A lower bound worked in full for H₂CSiH with its H1–C–Si–H3 dihedral at 40°, (3e, 3o)

The model geometry is planar Cs, with these bond lengths in Å: Si–C 1.72; C–H1 1.09; C–H2 1.09; Si–H3 1.50. Angles: H1–C–Si 121°, H2–C–Si 123°, H3–Si–C 121°. Dihedral: H1–C–Si–H3 0°. From there the two halves turn rigidly about Si–C, until the dihedral H1–C–Si–H3 is 40°. H is the Coulomb Hamiltonian of 3 electrons in the 3 natural orbitals of a doublet CASSCF/cc-pVDZ solution, with 10 inner orbitals kept full.

Orbitals (main atomic weights):
1: π(Si–C); C 2p 47%, Si 3p 43%
2: on Si; Si 3p 64%, Si 3s 21%
3: π*(Si–C); Si 3p 51%, C 2p 45%

With E_pq = Σ_σ a†_pσ a_qσ, and leaving out the constant energy of the nuclei and inner orbitals, H = Σ h_pq E_pq + ½ Σ (pq|rs)(E_pq E_rs − δ_qr E_ps). The integrals below, rounded to whole millihartrees (mEh), define this finite model, whose lower bounds say nothing about the continuum. Those not related to them by permutation symmetry are zero.
h₁₁ = −967, h₂₂ = −891, h₃₃ = −777, h₁₂ = 17, h₁₃ = −4, h₂₃ = −24
(11|11) = 369, (22|22) = 399, (33|33) = 369, (11|22) = 289, (11|33) = 359, (22|33) = 295
(12|12) = 29, (13|13) = 108, (23|23) = 28
(11|12) = 14, (11|13) = 30, (11|23) = 28, (12|13) = 37, (12|22) = −32, (12|23) = 3, (12|33) = 13, (13|22) = −28, (13|23) = 18, (13|33) = 26, (22|23) = −22, (23|33) = 24

Enclose its lowest doublet energy E by a trial state and a certificate short enough to check.

Energy bounds are rounded outwards (lower ones down, upper ones up), and floors on eigenvalues and the certificate's constant are rounded down. Gaps come from the printed energies.

The determinant Φ with occupations |210⟩ has E₀ = 2h₁₁ + h₂₂ + (11|11) + 2(11|22) − (12|12) = −1907. These orthogonal functions have its spin:
E₃₁²Φ/2, with coupling to Φ (13|13) = 108, lies −2h₁₁ + 2h₃₃ − (11|11) + (33|33) − 2(11|22) + 2(22|33) + (12|12) − (23|23) = 393 above it
E₂₁E₃₁Φ, with coupling to Φ (12|13) = 37, lies −2h₁₁ + h₂₂ + h₃₃ − (11|11) + (22|22) − 2(11|22) + 2(22|33) + (12|12) − (23|23) = 309 above it
E₃₁E₃₂Φ, with coupling to Φ (13|23) = 18
On Φ and these, H − E₀ has the lower triangle [0; 108, 393; 37, −22, 309; 18, −25, −3, 365]. The coefficients 1, −0.26, −0.13, −0.06 give E ≤ −1907 − 37.1511/1.0881 ≤ −1941.14. Full CI, which is numerically exact, gives E ≤ −1941.306, so the correlation energy E₀ − E is 34.306 mEh.

On 3 electrons, H is a sum over pairs of K = (h + h′)/2 + v, where h and h′ act on the pair's two electrons and v is their repulsion. A doublet has on average 1.5 singlet and 1.5 triplet pairs. Each costs at least K's lowest eigenvalue for its spin (the D condition). The normalized pair 11 has 2×(−967)/2 + 369 = −598.0, and 12 has (−967 − 891)/2 + 289 ± 29. Here are K's blocks, as rounded lower triangles, each with a floor on its eigenvalues that was proved by exact elimination.
Singlet 11, 12, 13, 22, 23, 33: [−598.0; 31.8, −611.0; 39.6, 53.0, −405.0; 29.0, −33.2, 4.2, −492.0; 52.3, −27.0, 39.5, −48.1, −511.0; 108.0, 25.5, 33.9, 28.0, 17.0, −408.0] ≥ −685.3
Triplet 12, 13, 23: [−669.0; −21.0, −621.0; 33.0, 3.5, −567.0] ≥ −685.7
So E ≥ −1.5×685.3 − 1.5×685.7 = −2056.5, a gap of 336% of the correlation energy.

Holes give the Q condition. The full shell has the Fock elements F₁₁ = −967 + 369 + 2×289 − 29 + 2×359 − 108 = 561, F₂₂ = −891 + 399 + 2×289 − 29 + 2×295 − 28 = 619, F₃₃ = −777 + 369 + 2×359 − 108 + 2×295 − 28 = 764, F₁₂ = 7, F₁₃ = −7 and F₂₃ = −3, and the energy tr(h + F) = −691. Its 3 holes have −F for h and the same repulsion, and form 1.5 singlet and 1.5 triplet pairs.
Singlet 11, 12, 13, 22, 23, 33: [−192.0; 14.8, −272.0; 47.4, 66.5, −195.5; 29.0, −50.2, 4.2, −220.0; 52.3, −21.5, 27.5, −29.0, −368.5; 108.0, 25.5, 41.7, 28.0, 36.1, −395.0] ≥ −451.7
Triplet 12, 13, 23: [−330.0; −7.5, −411.5; 27.5, −8.5, −424.5] ≥ −433.8
So E ≥ −691 − 1.5×451.7 − 1.5×433.8 ≥ −2019.3, a gap of 227%.

Subtracting squares first does better. Let γ_pq = ⟨E_pq⟩ and Γ_pq,rs = Σ_στ ⟨a†_pσ a†_qτ a_sτ a_rσ⟩ = Γ_qp,sr = Γ_rs,pq in a real state, so that ⟨H⟩ = Σ h_pq γ_pq + ½ Σ (pr|qs) Γ_pq,rs. ‖B‖² is ⟨B†B⟩ summed over any spin components, P†_pq = a†_p↑a†_q↓ + a†_q↑a†_p↓ (one term if p = q), and σ_pq = a†_p σ a_q with Pauli's matrices.
s₁ = ‖P†₁₃ + 0.87P†₁₁ + 0.62P†₁₂ + 0.31P†₃₃‖² = 3.6218 − 2.1413γ₁₁ − 0.3844γ₂₂ − 1.0961γ₃₃ − 1.0788γ₁₂ − 2.36γ₁₃ − 1.24γ₂₃ + 0.37845Γ₁₁,₁₁ + 0.3844Γ₁₂,₁₂ + 0.3844Γ₁₂,₂₁ + Γ₁₃,₁₃ + Γ₁₃,₃₁ + 0.04805Γ₃₃,₃₃ + 1.0788Γ₁₁,₁₂ + 1.74Γ₁₁,₁₃ + 0.2697Γ₁₁,₃₃ + 1.24Γ₁₂,₁₃ + 1.24Γ₁₂,₃₁ + 0.3844Γ₁₂,₃₃ + 0.62Γ₁₃,₃₃
s₂ = ‖P†₁₁ + 0.27P†₃₃ + 0.14P†₂₃ + 0.13P†₂₂‖² = 1.129 − γ₁₁ − 0.0365γ₂₂ − 0.0925γ₃₃ − 0.112γ₂₃ + 0.5Γ₁₁,₁₁ + 0.00845Γ₂₂,₂₂ + 0.0196Γ₂₃,₂₃ + 0.0196Γ₂₃,₃₂ + 0.03645Γ₃₃,₃₃ + 0.13Γ₁₁,₂₂ + 0.28Γ₁₁,₂₃ + 0.27Γ₁₁,₃₃ + 0.0364Γ₂₂,₂₃ + 0.0351Γ₂₂,₃₃ + 0.0756Γ₂₃,₃₃
s₃ = ‖σ₁₁ + 0.08σ₂₁‖² = 3.0192γ₁₁ − 3Γ₁₁,₁₁ − 0.0128Γ₁₂,₁₂ − 0.0064Γ₁₂,₂₁ − 0.48Γ₁₁,₁₂
s₄ = ‖P†₂₂ − 0.37P†₁₂‖² = 1.2738 − 0.1369γ₁₁ − 1.1369γ₂₂ + 0.74γ₁₂ + 0.1369Γ₁₂,₁₂ + 0.1369Γ₁₂,₂₁ + 0.5Γ₂₂,₂₂ − 0.74Γ₁₂,₂₂

In ⟨H⟩ − 55.4s₁ − 192.7s₂ − 13.2s₃ − 45.6s₄, these coefficients change:
constant: −3.6218×55.4 − 1.129×192.7 − 1.2738×45.6 ≥ −476.3
γ₁₁: −967 + 2.1413×55.4 + 192.7 − 3.0192×13.2 + 0.1369×45.6 ≈ −689.28
γ₂₂: −891 + 0.3844×55.4 + 0.0365×192.7 + 1.1369×45.6 ≈ −810.83
γ₃₃: −777 + 1.0961×55.4 + 0.0925×192.7 ≈ −698.45
γ₁₂: 34 + 1.0788×55.4 − 0.74×45.6 ≈ 60.02
γ₁₃: −8 + 2.36×55.4 ≈ 122.74
γ₂₃: −48 + 1.24×55.4 + 0.112×192.7 ≈ 42.28
Γ₁₁,₁₁: 184.5 − 0.37845×55.4 − 0.5×192.7 + 3×13.2 ≈ 106.78
Γ₁₂,₁₂: 289 − 0.3844×55.4 + 0.0128×13.2 − 0.1369×45.6 ≈ 261.63
Γ₁₂,₂₁: 29 − 0.3844×55.4 + 0.0064×13.2 − 0.1369×45.6 ≈ 1.55
Γ₁₃,₁₃: 359 − 55.4 = 303.6
Γ₁₃,₃₁: 108 − 55.4 = 52.6
Γ₂₂,₂₂: 199.5 − 0.00845×192.7 − 0.5×45.6 ≈ 175.07
Γ₂₃,₂₃: 295 − 0.0196×192.7 ≈ 291.22
Γ₂₃,₃₂: 28 − 0.0196×192.7 ≈ 24.22
Γ₃₃,₃₃: 184.5 − 0.04805×55.4 − 0.03645×192.7 ≈ 174.81
Γ₁₁,₁₂: 28 − 1.0788×55.4 + 0.48×13.2 ≈ −25.43
Γ₁₁,₁₃: 60 − 1.74×55.4 ≈ −36.4
Γ₁₁,₂₂: 29 − 0.13×192.7 ≈ 3.95
Γ₁₁,₂₃: 74 − 0.28×192.7 ≈ 20.04
Γ₁₁,₃₃: 108 − 0.2697×55.4 − 0.27×192.7 ≈ 41.03
Γ₁₂,₁₃: 56 − 1.24×55.4 ≈ −12.7
Γ₁₂,₂₂: −64 + 0.74×45.6 ≈ −30.26
Γ₁₂,₃₁: 74 − 1.24×55.4 ≈ 5.3
Γ₁₂,₃₃: 36 − 0.3844×55.4 ≈ 14.7
Γ₁₃,₃₃: 52 − 0.62×55.4 ≈ 17.65
Γ₂₂,₂₃: −44 − 0.0364×192.7 ≈ −51.01
Γ₂₂,₃₃: 28 − 0.0351×192.7 ≈ 21.24
Γ₂₃,₃₃: 48 − 0.0756×192.7 ≈ 33.43
Sharing each, unrounded, among its equal moments gives new integrals, and a new K.
Singlet 11, 12, 13, 22, 23, 33: [−475.72; 3.24, −486.88; 17.66, 6.87, −337.67; 3.95, −0.17, 4.24, −460.68; 14.17, 5.69, 46.01, −21.12, −439.19; 41.03, 10.40, 55.88, 21.24, 38.59, −348.82] ≥ −488.05
Triplet 12, 13, 23: [−489.97; 1.57, −442.87; 0.31, 10.01, −487.64] ≥ −490.03
So E ≥ −476.3 − 1.5×488.05 − 1.5×490.03 = −1943.42, a gap of 6.2%, and with the short trial state −1943.42 ≤ E ≤ −1941.14.

What each square buys, with the weights optimized afresh each time:
square | E ≥ with those up to it | E ≥ with all but it
s₁ | −1984.9 | −2005.1
s₂ | −1963.3 | −1973.2
s₃ | −1960.9 | −1962.0
s₄ | −1943.4 | −1960.9

A semidefinite program over all squares of aa, a†a† and a†a (DQG) certifies −1941.826 (a gap of 1.5%, in 0.01 s). Adding T1 and T2′, the sums of two squares of cubic operators whose three-electron terms cancel, gives −1941.307 (exact but for rounding).